Ground-state phase diagram of the 4-state Potts model on the rectangular lattice

The infinite rectangular lattice consists of the integer points (x, y), with metric R² = x² + 2y². Each site has one of 4 colours s, and H = Σ J δ(sᵢ, sⱼ), counting each pair once, with couplings labelled by symmetry class.

class | R² | example | pairs per site
1 | 1 | (0,0) to (1,0) | 1
2 | 2 | (0,0) to (0,1) | 1
7 | 9 | (0,0) to (1,2) | 2

Bound the ground-state energy per site, E₀, for all real J₁, J₂ and J₇.

With spatial averages P = ⟨δ(sᵢ, sⱼ)⟩, the energy per site is E = J₁P₁ + J₂P₂ + 2J₇P₇. An inequality that holds in every state of a small cluster can be averaged over all the cluster's symmetry images. That makes it a linear constraint on these moments in any configuration, periodic or not. Below, a, b, c, … are the values on a cluster's sites, in order, and brackets give the classes of their pairs.

On the 4-site cluster a (1,0), b (0,0), c (0,1), d (0,2) [ab in class 1; bc, cd in 2; da in 7], one of a = b, b = c, c = d, d ≠ a must fail. Their failure rates obey (1 − P₁) + 2(1 − P₂) + (P₇) ≥ 1, or L₁ = 2 − P₁ − 2P₂ + P₇ ≥ 0.
On the parallelogram a (1,0), b (1,1), c (0,−1), d (0,0) [da in 1; ab, cd in 2; bc in 7], one of a = b, b = c, c = d, d ≠ a must fail. Their failure rates obey 2(1 − P₂) + (1 − P₇) + (P₁) ≥ 1, or L₂ = 2 + P₁ − 2P₂ − P₇ ≥ 0.

These, with the obvious P₁ ≥ 0, 1 − P₁ ≥ 0, P₂ ≥ 0, P₇ ≥ 0 and 1 − P₇ ≥ 0, enclose a polytope with 8 vertices. As E is linear, its least value at a vertex bounds E₀ from below.

vertex | k with Lₖ = 0 | P₁ | P₂ | P₇ | E
I | 1, 2 | 1 | 1 | 1 | J₁ + J₂ + 2J₇
II | – | 1 | 0 | 1 | J₁ + 2J₇
III | 1, 2 | 0 | 1 | 0 | J₂
IV | – | 0 | 0 | 0 | 0
V | – | 1 | 0 | 0 | J₁
VI | 1 | 1 | 1/2 | 0 | (2J₁ + J₂)/2
VII | 2 | 0 | 1/2 | 1 | (J₂ + 4J₇)/2
VIII | – | 0 | 0 | 1 | 2J₇

Periodic structures realize these:
I: colour 1 everywhere.
II: colour 1 where y ≡ 0 mod 2; otherwise colour 2 (2-site cell).
III: colour 1 where x ≡ 0 mod 2; otherwise colour 2 (2-site cell).
IV: colour 1 where x + y ≡ 0 mod 2; otherwise colour 2 (2-site cell).
V: colour 1 where y ≡ 0 mod 3; colour 2 for 2; otherwise colour 3 (3-site cell).
VI: colour 1 where y ≡ 0, 1 mod 4; otherwise colour 2 (4-site cell).
VII: colour 1 where 2x + y ≡ 0, 1 mod 4; otherwise colour 2 (4-site cell).
VIII: colour 1 where 2x + y ≡ 0 mod 4; colour 2 for 3; colour 3 for 2; otherwise colour 4 (4-site cell).

As all 8 are realized, the bound is always exact. A realized vertex is a ground state wherever no adjacent vertex (in brackets) is lower, for example:
II: J₂ ≥ 0 (I), J₇ ≤ 0 (V), J₁ ≤ 0 (VIII).
III: J₁ + 2J₇ ≥ 0 (I), J₂ ≤ 0 (IV), 2J₁ ≥ J₂ (VI), 4J₇ ≥ J₂ (VII).
IV: J₂ ≥ 0 (III), J₁ ≥ 0 (V), J₇ ≥ 0 (VIII).
V: J₇ ≥ 0 (II), J₁ ≤ 0 (IV), J₂ ≥ 0 (VI).
VI: J₂ + 4J₇ ≥ 0 (I), J₂ ≥ 2J₁ (III), J₂ ≤ 0 (V).
VII: 2J₁ + J₂ ≥ 0 (I), J₂ ≥ 4J₇ (III), J₂ ≤ 0 (VIII).
VIII: J₁ ≥ 0 (II), J₇ ≤ 0 (IV), J₂ ≥ 0 (VII).

The last table starts from the box in which each moment has its own range, and admits the Lₖ by cluster size. It counts the region's vertices and those that a structure realizes. The searches whose results were kept took 0.01 s, with candidate clusters and inequalities already listed.

inequalities | vertices | realized | relative volume
none | 8 | 6 | 1.20
up to 4 sites | 8 | 8 | 1.00